Ground state of 16 particles with the Yukawa repulsion exp(−2r)/r on a sphere under gravity

16 identical classical particles lie on the sphere ρ² + z² = 1, each with the energy U = (1 + z) (ρ is the distance from the z axis). Each of the 120 pairs adds v = exp(−2r)/r, with r the straight-line distance. Enclose the lowest energy E₀ over all configurations.

Bounds are rounded outwards (lower ones down, upper ones up). Gaps come from the printed bounds.

The tangent in r² at r = 1.46 gives v ≥ 0.10934 − 0.033968r² (rounded outwards). All points lie in a ball of squared radius 1, so Σ_pairs r² ≤ 256, while U ≥ 0, and E₀ ≥ 4.4.

The best of 600 numerical descents (point group C4v), with its particles grouped by place on the meridian, and with distances and energies from the unrounded positions:
particles | ρ | z | azimuths φ (°) | nearest r | ΣU | Σv within
4 | 0.863 | 0.506 | 0 90 180 270 | 0.949 | 6.023 | 0.322
4 | 0.992 | −0.128 | 45 135 225 315 | 0.793 | 3.488 | 0.192
4 | 0.897 | −0.443 | 0 90 180 270 | 0.771 | 2.229 | 0.281
4 | 0.506 | −0.862 | 45 135 225 315 | 0.716 | 0.551 | 1.594
Pairs between rows add 1.339 (1 with 2), 0.892 (1 with 3), 0.367 (1 with 4), 2.195 (2 with 3), 1.283 (2 with 4), 2.597 (3 with 4). The total, verified and rounded up, gives E₀ ≤ 23.353.

Let K(x, x′) = Σ_m K_m(s, s′) cos m(φ − φ′), s being the place on the meridian. If each K_m is a positive semidefinite form in a few functions of s, then Σ_ij K, with i = j included, is a sum of squares. Subtracting it and sharing the one-body terms among the pairs gives E₀ ≥ 120 min [v − 2K(x, x′) + W(x) + W(x′)] with W = [U − K(x, x)]/15. With functions adapted to the trial configuration above, a semidefinite program picks K at sampled positions, and the minimum is then bounded rigorously on small cells that cover all positions. Its dual, the relaxed optimum, is a pair distribution that no configuration need have. The table gives its (uncertified) particle count and mean z in zones cut midway between the rows above. Gaps are relative to 16a|v′(a)| = 11.0, with a = 0.782 the median nearest distance.
functions for m = 0, 1, … | relaxed optimum | lower bound | gap | seconds
4 2 1 | 1.75 at 0.53, 3.38 at −0.09, 4.82 at −0.46, 6.05 at −0.8 | 18.96 | 40% | 4.0
6 3 2 2 | 2.61 at 0.46, 5.02 at −0.04, 1.33 at −0.57, 7.04 at −0.76 | 21.39 | 18% | 4.3
8 5 4 3 2 2 | 3.74 at 0.47, 3.77 at −0.06, 5.08 at −0.52, 3.41 at −0.86 | 23.020 | 3.0% | 4.6
10 8 6 5 5 4 3 2 1 | 4.41 at 0.46, 3.13 at −0.12, 4.29 at −0.44, 4.17 at −0.84 | 23.286 | 0.61% | 6.9
13 11 10 9 7 7 6 5 4 3 2 1 | 4.35 at 0.46, 3.39 at −0.1, 4.17 at −0.45, 4.09 at −0.84 | 23.299 | 0.49% | 14

A harmonic costs nothing on a thin ring where its own sum vanishes. On the trial's first row of 4, the unrounded angles give Σ_ij cos m(φ − φ′) = 0, 0, 0, 16, 0, 0, 0, 16, 0, 0, 0 for m = 1 to 11. Of the best kernel's gap of 0.054 (with shares from unrounded values), 34% is the trial's Σ_ij K, led by m = 0 (21%) and m = 4 (13%). Passing from sampled positions to whole cells loses 25%, and the rest is pairs above the minimum.

The number n of particles with z > cos(7π/16) ≈ 0.195 is 4 in the trial and 4.35 in the best kernel's relaxed optimum. Once n is fixed, pairs with two, one or no particles there can have separate minima. For n = 4 a new kernel gives 6 × 0.194234 + 48 × 0.194208 + 66 × 0.194164 ≥ 23.302. One more kernel is made for n = 0 to 3 together and one for n = 5 to 16 together (26 s in all), and each n takes the best bound from any kernel, the earlier ones included:
n | E, at least
0 | 23.312
1 | 23.309
2 | 23.306
3 to 5 | 23.302
6 | 23.305
7 | 23.308
8 | 23.310
9 | 23.313
10 | 23.316
11 | 23.318
12 | 23.320
13 | 23.323
14 | 23.325
15 | 23.327
16 | 23.330
No value of n is ruled out. In all, 23.302 ≤ E₀ ≤ 23.353, a gap of 0.46% against the tangent's 172%.